Temple and Schur bounds for Cu₄ as a cubane

All 4 sites are Cu²⁺ (s = 1/2). H = Σ J Sᵢ·Sⱼ over 6 bonds (model values, cm⁻¹):
J = 60 on 1–2, 1–3, 3–4
J = 40 on 2–4
J = −24 on 1–4
J = −20 on 2–3
Bound E(S), the lowest energy of total spin S, and find the ground state's spin.

Bounds are rounded outwards (lower ones down, upper ones up), and the terms of Schur's sum are rounded up. Errors and differences come from the printed numbers.

With S(…) summing spins, H is H₀ = −24 S₁·S₄ − 20 S₂·S₃ + 60 S(1,4)·S(2,3) plus V = −20 S₂·S₄. If S(1,4) and S(2,3) have spins a and b, H₀ has Kambe's levels ε = −42 a(a+1) − 40 b(b+1) + 30 S(S+1) + 33. Also −20 S₂·S₄ ≥ −20×(1/2)×(1/2) = −5.

By Weyl, a sector's nth level is at least its nth ε − 5; ρ is this bound for n = 2. Its first Kambe state has ⟨H⟩ = η ≥ E, where each bond of V adds J × projection factors × the dot product of the groups it joins. V's squared elements w to other states follow from 6j symbols, and only nonzero ones are listed. Temple gives E ≥ η − Σw/(ρ − η) if η < ρ. The Schur complement gives E ≥ L if L < ρ and Σ w/(ε − 5 − L) ≤ η − L.

S = 1, 3 multiplets: (a, b) = (1, 1) at ε = −71, (1, 0) at 9, (0, 1) at 13.
  η = −71 − 20×(1/2)×(1/2)×(−1) = −66, and ρ = 4.
  To (1, 0) at 9: w = 20²×1/8 = 50
  To (0, 1) at 13: w = 20²×1/8 = 50
  Temple: E ≥ −66 − 100/70 ≥ −67.43.
  Schur: L = −67.37 works, as 50/71.37 + 50/75.37 ≤ 0.701 + 0.664 = 1.365 ≤ 1.37.

S = 0, 2 multiplets: (a, b) = (1, 1) at ε = −131, (0, 0) at 33.
  η = −131 − 20×(1/2)×(1/2)×(−2) = −121, and ρ = 28.
  To (0, 0) at 33: w = 20²×3/16 = 75
  Temple: E ≥ −121 − 75/149 ≥ −121.51.
  Schur: L = −121.51 works, as 75/149.51 ≤ 0.502 ≤ 0.51.

Diagonalization certifies −67.203 ≤ E(1) ≤ −67.202. Errors from that upper end, relative to η − E ≈ −66 + 67.202 = 1.202, with Schur and Ritz keeping the lowest Kambe states exactly:
  Weyl: ≥ −76 (732%)
  Temple: ≥ −67.43 (19%)
  1 state: ≥ −67.37 (14%), ≤ −66 (100%)
  2 states: ≥ −67.239 (3.1%), ≤ −66.66 (45%)
With the true second level, about 5.66, in place of ρ, Temple's formula would give −66 − 100/71.66 ≈ −67.40, an error of 16%.

For other spins Weyl gives E(2) ≥ 44 from (1, 1). So S = 0 is lowest, by between −67.203 + 121 = 53.797 and −67.202 + 121.51 = 54.308 cm⁻¹.